Three different atoms in a one-dimensional trap

Atoms A, B and C of masses 1, 1 and 6 move on a continuous line, each in a harmonic trap with ħ = ω = 1. Pairs repel by gδ(x − x′), with g(AB) = 2, g(AC) = 0.5 and g(BC) = 5. E is the second level of even parity of the internal motion, without the centre of mass's ½.

Bounds are rounded outwards (lower ones down, upper ones up). Gaps come from the printed numbers.

In mass-scaled coordinates this is a plane oscillator, where a pair of reduced mass μ makes a δ line of strength γ = g√μ: 2√(1/2) = 1.4142 for AB, 0.5√(6/7) = 0.46291 for AC and 5√(6/7) = 4.6291 for BC. Each ordering fills a wedge of angle φ, with cos²φ = (1/2) × (6/7)/1² = 3/7 (49.11°) for BAC, cos²φ = (1/2) × (6/7)/1² = 3/7 (49.11°) for ABC and cos²φ = (6/7) × (6/7)/6² = 1/49 (81.79°) for ACB. Free levels are 1, 3, 3, 3, 5, 5, 5, 5, …, and hard cores on all three pairs give 1 + 180°/49.11° in BAC, so 3 ≤ E ≤ 4.666.

In the free states with (2, 0), (1, 1) and (0, 2) quanta along and across AB, √π V = 1.4142 × [[1, 0, 0], [0, 0, 0], [0, 0, 1/2]] + 0.46291 × [[17/49, 0.1000, 18/49], [0.1000, 36/49, 0.2499], [18/49, 0.2499, 41/98]] + 4.6291 × [[17/49, −0.1000, 18/49], [−0.1000, 36/49, −0.2499], [18/49, −0.2499, 41/98]] ≈ [[3.181, −0.417, 1.871], [−0.417, 3.741, −1.041], [1.871, −1.041, 2.837]], with eigenvalues 1.033, 3.237 and 5.490, so first order estimates 3 + 1.033/√π = 3.583.

Weinstein weakens each line by letting it act on only n Hermite modes. With G their free resolvent, each negative eigenvalue of 1/γ + G(ε) is a level lifted above ε. Take ε = 3.07 and the mode exp(−x²/2), which leaves 2.57 for the motion across. On one line G = Γ(−1.035)/2Γ(−0.535) = −3.9605. Between lines √π G = Σⱼ C(2j, j) 4⁻ʲ cos²ʲφ/(2j + 1 − ε):
AB and AC: −1/2.07 − (3/14)/0.07 + (27/392)/1.93 + (135/5488)/3.93 + 0.00922/5.93 + …, so the whole series gives G = −1.9747
AB and BC: −1/2.07 − (3/14)/0.07 + (27/392)/1.93 + (135/5488)/3.93 + 0.00922/5.93 + …, so G = −1.9747
AC and BC: −1/2.07 − (1/98)/0.07 + (3/19208)/1.93 + 2.66×10⁻⁶/3.93 + 4.74×10⁻⁸/5.93 + …, so G = −0.3548.
On AB, AC and BC, 1/γ + G = [[0.7071 − 3.9605, −1.9747, −1.9747], [−1.9747, 2.1602 − 3.9605, −0.3548], [−1.9747, −0.3548, 0.2160 − 3.9605]], with eigenvalues −6.11, −2.51 and −0.174. Of four free levels under 3.07, one can stay, so E ≥ 3.07. At 3.12, [[−1.564, −1.248, −1.248], [−1.248, −0.111, −0.314], [−1.248, −0.314, −2.055]] lifts two of four, too few.

Rayleigh–Ritz with polynomials in each wedge's polar coordinates gives upper bounds. Gaps are relative to the shift from 3, about 0.431.
n | trial functions | lower | upper | gap | time
1 | 7 | 3.07 | 4.22 | 267% | 0.12 s
2 | 19 | 3.430 | 3.454 | 5.6% | 0.14 s
4 | 61 | 3.43066 | 3.43085 | 0.044% | 0.15 s
8 | 127 | 3.430771 | 3.430820 | 0.011% | 0.22 s
16 | 271 | 3.430803 | 3.430820 | 0.0039% | 0.46 s
32 | 433 | 3.4308142 | 3.4308197 | 0.0013% | 1.2 s
So 3.4308142 ≤ E ≤ 3.4308197. Eight modes give 3.013 without AB (whose trial ⟨V⟩ is 0.285), 3.413 without AC (whose trial ⟨V⟩ is 0.015) and 3.171 without BC (whose trial ⟨V⟩ is 0.003).

The same methods enclose the other low levels of this symmetry.
level | free | bounds (lower at n = 8) | all cores hard
lowest | 1 | [2.30204, 2.30303] | 1 + 180°/81.79° ≈ 3.201 in ACB
third | 3 | [3.942491, 3.942581] | 1 + 180°/49.11° ≈ 4.665 in ABC
fourth | 3 | [4.2058, 4.2084] | 3 + 180°/81.79° ≈ 5.201 in ACB
fifth | 5 | [5.053475, 5.053476] | 1 + 360°/81.79° ≈ 5.402 in ACB
sixth | 5 | [5.38501, 5.38514] | 3 + 180°/49.11° ≈ 6.665 in BAC

Scaling all couplings:
g(AB), g(AC), g(BC) | lower at n = 16 | upper
0.2, 0.05, 0.5 | 3.0567556 | 3.0567558
1, 0.25, 2.5 | 3.2515174 | 3.2515226
4, 1, 10 | 3.666610 | 3.666640
20, 5, 50 | 4.2993068 | 4.2993153